Bound states of a waveguide link with two leads

· ↑ · · · ·
· A B · C ·
D E F G H I
· · J K L ·
M N O · · ·
↓ · · · · ·

The lettered columns are 1, 2, 1, 1, 2 and 1 wide, and the rows, from the top, 2, 1, 2 and 2 high. Each arrow continues its row or column to infinity. With hard walls, bound the eigenvalues λₙ of −∇² below the continuum.

Bounds are rounded outwards (lower ones down, upper ones up). Gaps and binding energies come from the printed numbers.

The leads are 1 and 2 wide, so the continuum's edge is π²/4 = 2.467401. Hersch's method gives each shared border its own number p, and adds p∫ψ² over that border to the energy on one side and −p∫ψ² on the other, which changes nothing in total. Each piece then separates into intervals with these Robin coefficients at their ends (∞ at walls), and λ₁ is at least the lowest piece's level. The table gives each interval's two coefficients and its ground state, with rounded constants and coordinates measured within the piece, and adds up the exact levels, each rounded down.

piece | x ends: ground state | y ends: ground state | level ≥
A | (∞, 0.35): sin(0.960x) | (0.22, 1.05): sin(0.664(2−y) + 0.56) | 0.921 + 0.440 = 1.361
B | (−0.35, ∞): sin(1.31(1−x)) | (−0.71, ∞): sinh(0.585(2−y)) | 1.715 − 0.343 = 1.372
C | (∞, ∞): sin(πx/2) | (−1.08, ∞): sinh(1.05(2−y)) | 2.467 − 1.098 = 1.369
D | (∞, −2.93): sinh(2.91x) | (∞, ∞): sin(πy) | −8.485 + 9.869 = 1.384
E | (2.93, −0.84): sinh(0.802x + 0.28) | (∞, −0.22): sin(1.42y) | −0.644 + 2.007 = 1.363
F | (0.84, −0.03): cos(0.783x − 0.82) | (0.16, 0.71): cos(0.868y − 0.18) | 0.612 + 0.753 = 1.365
G | (0.03, −0.42): cosh(0.679x + 0.044) | (−0.3, ∞): sin(1.35(1−y)) | −0.461 + 1.829 = 1.368
H | (0.42, 2.93): sin(0.867(2−x) + 0.29) | (−0.13, 1.08): cos(0.780y + 0.17) | 0.751 + 0.608 = 1.359
I | (−2.93, ∞): sinh(2.91(1−x)) | (∞, ∞): sin(πy) | −8.485 + 9.869 = 1.384
J | (∞, −0.59): sin(1.06x) | (1.68, −0.16): sin(0.486y + 0.28) | 1.133 + 0.235 = 1.368
K | (0.59, −0.01): cos(0.692x − 0.71) | (∞, 0.3): sin(0.940y) | 0.478 + 0.883 = 1.361
L | (0.01, ∞): sin(0.792(2−x)) | (∞, 0.13): sin(0.860y) | 0.626 + 0.740 = 1.366
M | (∞, −1.15): sinh(0.681x) | (2.92, ∞): sin(1.35(2−y)) | −0.464 + 1.832 = 1.368
N | (1.15, −1.05): sinh(1.05x + 1.5) | (∞, ∞): sin(πy/2) | −1.100 + 2.467 = 1.367
O | (1.05, ∞): sin(2.05(1−x)) | (∞, −1.68): sinh(1.68y) | 4.182 − 2.809 = 1.373

The lead at M, with p = −2.92, has π² − 2.92² ≥ 1.343 and the lead at A, with p = −1.05, has π²/4 − 1.05² ≥ 1.364. So λ₁ ≥ 1.343.

Cutting off a lead 1.5 widths down with a Robin wall of coefficient κ leaves a tail that costs at least its threshold minus κ². So λₙ is at least the smaller of that and the cut region's n-th level, which finite elements bound by Lehmann–Goerisch. The same functions, with tails that decay at the rate κ, give upper bounds. Binding is the edge minus the upper bound.

n | widest lead's κ | lower | upper | binding/edge | gap/binding
1 | 0.9877 | 1.49158 | 1.49161 | 39.5% | 0.0031%
2 | 0.7831 | 1.85391 | 1.85394 | 24.9% | 0.0049%

Neumann cuts at the arrows' tails (Robin ones in narrower leads) leave level 3 at or above 2.832, so exactly two levels lie below the edge. The maps give the trial probabilities in percent (uncertified), with the sign of ψ, or ± where both signs matter.

n = 1, with under 1% in the leads:
 ·  2  1  ·  3  ·
<1  1  3  8 18 <1
 ·  ·  6 24 34  ·
<1 <1 <1  ·  ·  ·

n = 2, with 8% in the leads:
  · +62 +12   ·  <1   ·
 <1 +10  +3  <1  −2  <1
  ·   ·  <1  −1  −2   ·
 <1  <1  <1   ·   ·   ·